Exactly solvable pieces for the spin-1/2 Heisenberg model on a partly bond-decorated ruby lattice, J = (1, 1)

Spins 1/2 sit on the infinite ruby lattice with an extra site on each bond of one kind. Its 2D cell has twelve sites (A1 to A6, B1 to B6), and B2(1,0) is B2 shifted by (1,0) cells. Each cell's 18 bonds form two symmetry classes:
class 1, J₁ = 1: A1–A3, A1–A5, A2–A4, A2–A6, A3–A5, A4–A6 (original bonds, making triangles)
class 2, J₂ = 1: A1–B1, A1–B4, A2–B1, A2–B2, A3–B2(1,0), A3–B6, A4–B3, A4–B4(0,−1), A5–B3(1,0), A5–B5, A6–B5, A6–B6(0,−1) (making dodecagons)
H = Σ J Sᵢ·Sⱼ counts each bond once, with ħ = 1. Bound the ground-state energy per site, e.

Decimal bounds are rounded outwards (lower ones down, upper ones up). Gaps and percentages come from the printed numbers.

Let cₖ be the mean of ⟨S·S⟩ over class k. The classes have 1/2 and 1 bonds per site, so e = (1/2)c₁ + c₂. An operator inequality on a small piece, averaged over its symmetry copies, constrains c₁ and c₂ in any state. Minimizing e under such constraints gives a lower bound. A piece's sites are numbered as listed, and a sum of spins shares its letter with its quantum number.

Single bonds allow −3/4 ≤ c₁, c₂ ≤ 1/4, so e ≥ −9/8, with the optimum c = (−3/4, −3/4).

Stars.
(a) On the three-arm star {A1, A3, B1, B4}, K = S₂+S₃+S₄ and T = S₁+K give S₁·K = (1/2)T(T+1) − (1/2)K(K+1) − 3/8, with minimum −5/4 at (K, T) = (3/2, 1) (next −3/4 at (1/2, 0), then 1/4 at (1/2, 1)). Its bonds 1–2 (class 1) and 1–3, 1–4 (class 2) give c₁ + 2c₂ ≥ −5/4, which the last optimum's −9/4 violates.
By (a), e = (1/2)(c₁ + 2c₂) ≥ −5/8, now at c = (−1/4, −1/2).

Simplices.
(b) On the triangle {A1, A3, A5}, T = S₁+S₂+S₃ gives S₁·S₂ + S₁·S₃ + S₂·S₃ = (1/2)T(T+1) − 9/8, with minimum −3/4 at T = 1/2 (next 3/4 at 3/2). Its three bonds of class 1 give 3c₁ ≥ −3/4, which the last optimum's −3/4 just meets.
They gain nothing, as c = (−1/4, −1/2) still satisfies the one inequality kept for these pieces.

Pieces with weighted inner bonds.
(c) On the 5-site piece {A1, B1, B4, A3, A5}, K = S₄+S₅, L = S₂+S₃+K and T = S₁+L give 2S₁·L + S₄·S₅ = T(T+1) − L(L+1) + (1/2)K(K+1) − 3/2, with minimum −11/4 at (K, L, T) = (0, 1, 1/2) and (1, 2, 3/2) (next −7/4 at (1, 1, 1/2)). Its bonds 1–4, 1–5, 4–5 (class 1) and 1–2, 1–3 (class 2), counted with their weights, give 5c₁ + 4c₂ ≥ −11/4, which the last optimum's −13/4 violates.
The new optimum also rests on a piece of an earlier kind.
(d) On the two-arm star {A1, B1, B4}, K = S₂+S₃ and T = S₁+K give S₁·K = (1/2)T(T+1) − (1/2)K(K+1) − 3/8, with minimum −1 at (K, T) = (1, 1/2) (next 0 at (0, 1/2), then 1/2 at (1, 3/2)). Its two bonds of class 2 give 2c₂ ≥ −1, which the last optimum's −1 just meets.
By (d) and (c), e = (3/10)(2c₂) + (1/10)(5c₁ + 4c₂) ≥ −3/10 − 11/40 = −23/40, now at c = (−3/20, −1/2).

Trial states give upper bounds.
Point the spins in a plane, with A1 at 0°, A2 at 0°, A3 at 120°, A4 at 120°, A5 at 240°, A6 at 240°, B1 at 180°, B2 at 180°, B3 at 300°, B4 at 180°, B5 at 60°, B6 at 300°, and turn them by 120° and 240° per cell along the two axes. Then c₁ = (1/4)cos 120° and c₂ = (1/4)cos 180°, so e ≤ −5/16 = −0.3125.
Put A4, A5, A6, B1, B2, B4 and B6 down and A1, A2, A3, B3 and B5 up, reversing with each step along the second axis. Then 4 of 6 and 12 of 12 bonds are antiparallel, so c = (−1/12, −1/4) and e ≤ −7/24 < −0.2916.
On each antiparallel bond, with i up and j down, now apply exp(−2iθ SˣᵢSʸⱼ), and write s = sin θ, u = cos θ. These gates commute, and a partner of spin S shortens a site's mean spin by u^(2S). Summing 2S over a site's partners gives m = 3 (A1, A3, A4, A6), 4 (A2, A5) and 2 (B1, B2, B3, B4, B5, B6). With g = uᵐ⁻¹, a gated bond's ⟨S·S⟩ is multiplied by gᵢgⱼ + s(gᵢ + gⱼ), and any other's by u^(2S) for each partner that its ends don't share:
  c₁ = (1/12)u⁴ − (1/6)u⁵ − (1/6)su² − (1/6)su³
  c₂ = −(1/6)u³ − (1/12)u⁴ − (1/4)su − (1/6)su² − (1/12)su³
At s = 0.4, c ≈ (−0.1563, −0.3604) and e ≤ −0.4385.
Or isolate the bonds {A1, B1}, {A2, B2}, {A3, B6}, {A4, B4(0,−1)}, {A5, B3(1,0)} and {A6, B5}, repeated in every cell. Rotation-averaged ground states make all other bonds vanish. So e ≤ (−6 × 3/4)/12 = −3/8 = −0.375.

Each row keeps the pieces above it, except in the last column. Gaps run from the exact fractions above to the −0.4385 of the gated state, relative to its magnitude.
pieces added | inequalities kept for these pieces (the strongest for each left side) | e ≥ | gap | e ≥ from these and single bonds
single bonds | 4 | −1.1250 | 157% | −1.1250
stars | 5 | −0.6250 | 43% | −0.6250
simplices | 1 | −0.6250 | 43% | −0.8750
pieces with weighted inner bonds | 5 | −0.5750 | 31% | −0.7250
The last column also rests on:
  for simplices, e = c₂ + (1/6)(3c₁) ≥ −3/4 − 1/8 = −7/8
  for pieces with weighted inner bonds, e = (3/5)c₂ + (1/10)(5c₁ + 4c₂) ≥ −9/20 − 11/40 = −29/40
Of the inequalities kept in all rows together, seven aren't printed above, as no bound in the table needs them.

So −0.5750 ≤ e ≤ −0.4385. The gated state leaves slack 0.2792 in (d) and 0.5269 in (c). Multiplied by 3/10 and 1/10, that is 61% and 39% of the gap of 0.1365. With e ≤ −0.4385, the inequalities above force −0.250 ≤ c₁ ≤ 0.123; −0.500 ≤ c₂ ≤ −0.313. Separable pairs have c₂ ≥ −1/4, so there are entangled bonds in class 2.

Varying J₂ alone needs no new inequality. The bound is then a broken line:
J₂ | optimal c | e ≥
0 to 2/5 | (−1/4, −3/8) | −1/8 − (3/8)J₂
2/5 to 2 | (−3/20, −1/2) | −3/40 − (1/2)J₂